Slowest relaxation of a stirred mixture of 3 species

N particles react by
2A ⇌ A + C, k = 3 forward, 1 back
2A ⇌ 2C, k = 9 forward, 1 back
A + C ⇌ B + C, k = 2 forward, 1 back
2B ⇌ 2C, k = 9 forward, 4 back
at rates k·nn′/N, or k·n(n − 1)/N for like reactants. Bound the master equation's least nonzero decay rate Δ, over all compositions, as N → ∞.

All bounds are rounded outwards (lower ones down, upper ones up). The percentage width comes from the printed bounds.

Write dp/dt = −Hp/N. Detailed balance holds at A:B:C = 1:2:3, so H is similar to a sum of positive terms hᵢⱼ, one for each pair of particles. Two particles: H = [[24,−1,0,0,−2], [−6,3,0,−1,0], [0,0,18,0,−8], [0,−2,0,1,0], [−18,0,−18,0,10]] on AA,AC,BB,BC,CC; and H = 0 on any other pair. So a pair term has norm at most 29.456.

Upper bounds. The fractions obey a′ = −21a² − ac + bc + 2c², b′ = 2ac − 18b² − bc + 8c², c′ = 21a² − ac + 18b² − 10c². Near an equilibrium, linear observables are eigenfunctions up to an error of order 1/√N, so each nonzero eigenvalue x of the linearized dynamics is at least Δ. Its matrix is minus the Jacobian. For example, by composition A:B:C,
1:2:3 has [[45,−3,−13], [−6,75,−48], [−39,−72,61]]/6, x(6x² − 181x + 1119) = 0, so Δ ≤ 8.680.

Lower bounds. H² sums products of pair terms that coincide (≥ 0), share one particle (T) or are disjoint (R ≥ 0). If T + tR ≥ κH for n particles and some fixed t, averaging over the n-subsets of N particles gives T + tR(n − 3)/(N − 3) ≥ κH(N − 2)/(n − 2). For large N the left side is at most H², so Δ ≥ κ/(n − 2). For n = 3, κ is the least generalized eigenvalue away from the zero mode. On the class of connected states on which H acts:
AAA,AAB,AAC,ABB,ABC,ACC,BBB,BBC,BCC,CCC: H = [[72,0,−2,0,0,−2,0,0,0,0], [0,24,0,0,−1,0,0,0,−2,0], [−18,0,30,0,−1,−2,0,0,0,−6], [0,0,0,18,0,−8,0,0,0,0], [0,−6,−4,0,4,0,0,−2,0,0], [−54,0,−6,−18,0,16,0,0,−2,0], [0,0,0,0,0,0,54,0,−8,0], [0,0,0,0,−2,0,0,20,0,−24], [0,−18,0,0,0,−4,−54,0,12,0], [0,0,−18,0,0,0,0,−18,0,30]], T = [[3474,0,−138,0,1,−104,0,0,4,12], [0,0,4,0,−1,8,0,0,−4,0], [−1242,6,408,36,−30,−14,0,74,2,−156], [0,0,48,0,0,−48,0,0,16,0], [36,−6,−120,0,10,8,0,−40,0,72], [−2808,36,−42,−108,6,214,108,0,−48,0], [0,0,0,0,0,32,1944,0,−304,0], [0,0,296,0,−40,0,0,362,0,−528], [216,−36,12,72,0,−96,−2052,0,334,0], [324,0,−468,0,54,0,0,−396,0,600]], κ = −5.134
That proves nothing.

Lower bounds on Δ as n grows. Knabe's version uses only the n-particle gap ε and the pair term's norm, and the other columns are κ/(n − 2):
n | largest matrix | gap ε of H ≥ | Knabe (ε − 29.456)/(n − 2) | t = 0 | t = 1 | t = 100 | seconds
3 | 10 | 1.374 | none | fails (≈ −5.1) | fails (≈ −5.1) | fails (≈ −5.1) | 0.01
4 | 15 | 2.767 | none | fails (≈ −1.6) | 1.01 | 7.28 | 0.02
5 | 21 | 4.621 | none | 0.796 | 1.31 | 8.51 | 0.02
7 | 36 | 9.718 | none | 0.852 | 1.80 | 8.613 | 0.02
10 | 66 | 20.83 | none | 0.880 | 2.52 | 8.645 | 0.03
15 | 136 | 48.64 | 1.47 | 0.898 | 3.69 | 8.660 | 0.08
25 | 351 | 139 | 4.76 | 0.911 | 6.01 | 8.669 | 0.6

So 8.669 ≤ Δ ≤ 8.680, a width of 0.13% of the upper bound. A worst state (uncertified) at n = 25, t = 100 has mean composition 19:33:48%, against 17:33:50% for the best equilibrium above.